Local energies for two electrons on an open chain of four sites

The bonds ⟨ij⟩ are 1–2, 2–3, 3–4. An up and a down electron hop with amplitude −t, and have energy U on the same site and V on bonded sites. Enclose the lowest eigenvalue E₀ for
  (a) t = 3; U = 12; V = 2
  (b) t = 1; U = −2; V = 0
  (c) t = 1; U = −8; V = 2

Bounds are rounded outwards (lower ones down, upper ones up). Percentages come from the rounded numbers as printed.

(a) Let ψ depend on the particles' sites, in the order named. No off-diagonal element is positive, so by Perron–Frobenius some ground state is nonnegative and has every symmetry. Up to the site permutation (1 4)(2 3), and exchanging the electrons, the amplitudes (with their weights) are ψ₁ on [1,1] (2), ψ₂ on [1,2] (4), ψ₃ on [1,3] (4), ψ₄ on [1,4] (2), ψ₅ on [2,2] (2), ψ₆ on [2,3] (2). The weight w counts the configurations that share an amplitude. H is symmetric for the squared norm Σ wψ², and ⟨H⟩ = Σ wψ(Hψ)/Σ wψ². On the amplitudes, H acts as
  (Hψ)₁ = 12ψ₁ − 6ψ₂
  (Hψ)₂ = −3ψ₁ + 2ψ₂ − 3ψ₃ − 3ψ₅
  (Hψ)₃ = −3ψ₂ − 3ψ₄ − 3ψ₆
  (Hψ)₄ = −6ψ₃
  (Hψ)₅ = −6ψ₂ + 12ψ₅ − 6ψ₆
  (Hψ)₆ = −6ψ₃ − 6ψ₅ + 2ψ₆
The row sums are 6, −7, −9, −6, 0, −10, so E₀ ≥ −10 (Gershgorin).

For any positive ψ, the lowest level is a weighted average of the entry-by-entry ratios Hψ/ψ, as the overlap of ψ with that nonnegative ground state shows. So the least ratio is a lower bound (Barta), while ⟨H⟩ is an upper bound. ψ = (1, 3, 5, 4, 3, 5) gives Hψ = (−6, −21, −36, −30, −12, −38), with ratios −6, −7, −7.2, −7.5, −4, −7.6. The least gives E₀ ≥ −38/5 = −7.6, and ⟨H⟩ = (−12 − 252 − 720 − 240 − 72 − 380)/(2 + 36 + 100 + 32 + 18 + 50) = −838/119 ≤ −7.0420.

ψ = (3, 7, 12, 10, 6, 12) gives Hψ = (−6, −49, −87, −72, −42, −84), with ratios −2, −7, −7.25, −7.2, −7, −7. The least gives E₀ ≥ −29/4 = −7.25, and ⟨H⟩ = (−36 − 1372 − 4176 − 1440 − 504 − 2016)/(18 + 196 + 576 + 200 + 72 + 288) = −4772/675 ≤ −7.0696.

ψ = (8, 25, 46, 39, 22, 45) gives Hψ = (−54, −178, −327, −276, −156, −318), with ratios of about −6.75, −7.12, −7.11, −7.08, −7.09, −7.07. The least gives E₀ ≥ −7.12, and ⟨H⟩ = (−864 − 17800 − 60168 − 21528 − 6864 − 28620)/(128 + 2500 + 8464 + 3042 + 968 + 4050) ≤ −7.0929.

Hence −7.12 ≤ E₀ ≤ −7.0929, a gap of 0.38% of the trial energy's depth below the best unsymmetrized configuration (at 0). Numerically (uncertified) E₀ ≈ −7.0930, so the lower bound has over 99% of the slack.

(b) Now
  (Hψ)₁ = −2ψ₁ − 2ψ₂
  (Hψ)₂ = −ψ₁ − ψ₃ − ψ₅
  (Hψ)₃ = −ψ₂ − ψ₄ − ψ₆
  (Hψ)₄ = −2ψ₃
  (Hψ)₅ = −2ψ₂ − 2ψ₅ − 2ψ₆
  (Hψ)₆ = −2ψ₃ − 2ψ₅
The row sums are −4, −3, −3, −2, −6, −4, so E₀ ≥ −6.

ψ = (3, 3, 2, 1, 6, 4) gives Hψ = (−12, −11, −8, −4, −26, −16), with ratios of about −4, −3.67, −4, −4, −4.33, −4. The least gives E₀ ≥ −13/3 ≥ −4.3334, and ⟨H⟩ = (−72 − 132 − 64 − 8 − 312 − 128)/(18 + 36 + 16 + 2 + 72 + 32) = −179/44 ≤ −4.0681.

ψ = (8, 8, 6, 3, 19, 12) gives Hψ = (−32, −33, −23, −12, −78, −50), with ratios of about −4, −4.125, −3.83, −4, −4.11, −4.17. The least gives E₀ ≥ −25/6 ≥ −4.1667, and ⟨H⟩ = (−512 − 1056 − 552 − 72 − 2964 − 1200)/(128 + 256 + 144 + 18 + 722 + 288) = −1589/389 ≤ −4.0848.

ψ = (33, 34, 24, 12, 82, 52) gives Hψ = (−134, −139, −98, −48, −336, −212), with ratios of about −4.06, −4.09, −4.08, −4, −4.10, −4.08. The least gives E₀ ≥ −168/41 ≥ −4.0976, and ⟨H⟩ = (−8844 − 18904 − 9408 − 1152 − 55104 − 22048)/(2178 + 4624 + 2304 + 288 + 13448 + 5408) ≤ −4.0870.

Hence −4.0976 ≤ E₀ ≤ −4.0870, a gap of 0.51% of the trial energy's depth below the best unsymmetrized configuration (at −2). Numerically E₀ ≈ −4.0872, so the lower bound has 98% of the slack.

(c) Now
  (Hψ)₁ = −8ψ₁ − 2ψ₂
  (Hψ)₂ = −ψ₁ + 2ψ₂ − ψ₃ − ψ₅
  (Hψ)₃ = −ψ₂ − ψ₄ − ψ₆
  (Hψ)₄ = −2ψ₃
  (Hψ)₅ = −2ψ₂ − 8ψ₅ − 2ψ₆
  (Hψ)₆ = −2ψ₃ − 2ψ₅ + 2ψ₆
The row sums are −10, −1, −3, −2, −12, −2, so E₀ ≥ −12.

ψ = (2, 1, 1, 1, 4, 1) gives Hψ = (−18, −5, −3, −2, −36, −8), with ratios −9, −5, −3, −2, −9, −8. The least gives E₀ ≥ −9, and ⟨H⟩ = (−72 − 20 − 12 − 4 − 288 − 16)/(8 + 4 + 4 + 2 + 32 + 2) = −103/13 ≤ −7.9230.

ψ = (9, 3, 1, 1, 20, 4) gives Hψ = (−78, −24, −8, −2, −174, −34), with ratios of about −8.67, −8, −8, −2, −8.7, −8.5. The least gives E₀ ≥ −87/10 = −8.7, and ⟨H⟩ = (−1404 − 288 − 32 − 4 − 6960 − 272)/(162 + 36 + 4 + 2 + 800 + 32) = −320/37 ≤ −8.6486.

ψ = (27, 9, 3, 1, 66, 13) gives Hψ = (−234, −78, −23, −6, −572, −112), with ratios of about −8.67, −8.67, −7.67, −6, −8.67, −8.62. The least gives E₀ ≥ −26/3 ≥ −8.6667, and ⟨H⟩ = (−12636 − 2808 − 276 − 12 − 75504 − 2912)/(1458 + 324 + 36 + 2 + 8712 + 338) ≤ −8.6612.

Hence −8.6667 ≤ E₀ ≤ −8.6612, a gap of 0.83% of the trial energy's depth below the best unsymmetrized configuration (at −8). Numerically E₀ ≈ −8.66193, so the lower bound has 87% of the slack.